Four strictly correlated electrons in a Gaussian cloud

In continuous three-dimensional space, four electrons have a density ρ ∝ exp(−r²). Pairs at distance d repel with w = exp(−d/5)/d. V is the least mean repulsion of any plan, a joint distribution of the 4 positions with density ρ.

Bounds on V are rounded outwards (lower ones down, upper ones up), and percentages come from the printed numbers.

A first bound uses only ∫r²ρ = 4·1.5 = 6. As Σ_{i<j} d² = 4Σ|r_i|² − |Σr_i|², the mean d² of the 6 pairs is at most (2/3)·6 = 4, and since w is falling and convex in d², V is at least 6 times w at that d²: V ≥ 2.01.

Upper bounds. The mean number N(r) within r is 1, 2, … at r = 0.779, 1.09, 1.43. Cut ρ into 1600 thin shells of equal weight, deal them into 400 equally likely configurations, optimize each one's angles and rotate it at random. Placing electrons at N(r) = t, 1 + t, 2 + t, … for 0 < t < 1 gives V ≤ 2.39261, the zigzag t, 2 − t, 2 + t, 4 − t gives 2.34711, and annealing the deal gives 2.34251 (5 s).

Lower bounds. Suppose w ≥ g = u(r) + u(r′) + Σ_{l≤L} K_l(r, r′) P_l(cos θ) at all radii and mutual angles θ, where each kernel K_l is positive semidefinite. Summed over all pairs and self-pairs, its term is a sum of squared multipole moments, which average at least those of ρ (zero for l > 0). So V ≥ 3∫ρu + ½∬ρρK₀ − ½Σ∫ρK_l(r, r). A semidefinite program finds g in 18 radial splines, and interval arithmetic checks it everywhere, lowering it slightly where needed. Gaps to the best plan are relative to its repulsion:
L | unknowns | V ≥ | gap | time | g at r = r′ = 1.1
0 | 171 | 1.85634 | 21% | 6 s | 0.293
1 | 342 | 2.34215 | 0.015% | 7 s | 0.455 + 0.199 cos θ
2 | 513 | 2.34216 | 0.015% | 9 s | 0.455 + 0.199 cos θ
3 | 684 | 2.34218 | 0.014% | 10 s | 0.455 + 0.199 cos θ
Terms of g under 0.0005 in size are left out.

So 2.34218 ≤ V ≤ 2.34251. What follows is uncertified.

The bound's derivative approximates the Kantorovich potential v = δV/δρ; a trap −v would balance the repulsion. The last three columns are averages over the best plan, for an electron at r and for the count within r:
r | N(r) | ρ | v − v(2) | outward force | distance to nearest neighbour | count's variance
0.42 | 0.20 | 0.60 | 1.15 | 0.71 | 1.5 | 0.16
0.63 | 0.60 | 0.48 | 0.981 | 0.85 | 1.4 | 0.24
0.78 | 1.00 | 0.39 | 0.851 | 0.88 | 1.4 | 0.16
0.91 | 1.41 | 0.31 | 0.738 | 0.86 | 1.4 | 0.48
1 | 1.71 | 0.26 | 0.661 | 0.84 | 1.4 | 0.65
1.1 | 2.04 | 0.21 | 0.578 | 0.81 | 1.4 | 0.78
1.3 | 2.65 | 0.13 | 0.423 | 0.74 | 1.5 | 0.55
1.4 | 2.92 | 0.10 | 0.351 | 0.70 | 1.5 | 0.25
1.6 | 3.35 | 0.056 | 0.219 | 0.62 | 1.7 | 0.23
2 | 3.82 | 0.013 | 0 | 0.48 | 2.2 | 0.15

How closely the rounded series for g follow w at r = r′ = 1.1:
θ | w | L = 1 | L = 2 | L = 3
15° | 3.288 | 0.647 | 0.647 | 0.647
30° | 1.567 | 0.627 | 0.627 | 0.627
45° | 1.004 | 0.596 | 0.596 | 0.596
60° | 0.730 | 0.555 | 0.555 | 0.555
75° | 0.571 | 0.507 | 0.507 | 0.507
90° | 0.471 | 0.455 | 0.455 | 0.455
105° | 0.404 | 0.403 | 0.403 | 0.403
120° | 0.359 | 0.356 | 0.356 | 0.356
150° | 0.308 | 0.283 | 0.283 | 0.283
180° | 0.293 | 0.256 | 0.256 | 0.256

Each program's dual is a relaxed pair distribution. In any plan 4 + 2⟨Σ_{i<j} P_l(cos θ)⟩ is a mean square, but these distributions need to keep it nonnegative only for l ≤ L:
l | L = 1 | L = 2 | L = 3 | plan
1 | 0.1 | 0.1 | 0.1 | 0.1
2 | 0.2 | 0.2 | 0.2 | 0.2
3 | 8 | 8 | 8 | 8
4 | 4 | 4 | 4 | 4
5 | 0.9 | 0.9 | 0.9 | 0.9
6 | 6 | 6 | 6 | 6

Some of the plan's configurations, as radii and angles from the outermost, with their repulsion before rounding:
1.4 at 0°, 1.4 at 112°, 1.4 at 112°, 0.33 at 106°: repulsion 2.31
1.6 at 0°, 1.2 at 110°, 1.1 at 108°, 0.49 at 98°: repulsion 2.37
1.8 at 0°, 1.1 at 108°, 1.0 at 106°, 0.59 at 96°: repulsion 2.38
1.9 at 0°, 0.99 at 105°, 0.93 at 104°, 0.67 at 95°: repulsion 2.36
1.7 at 0°, 1.3 at 111°, 0.74 at 100°, 0.71 at 99°: repulsion 2.38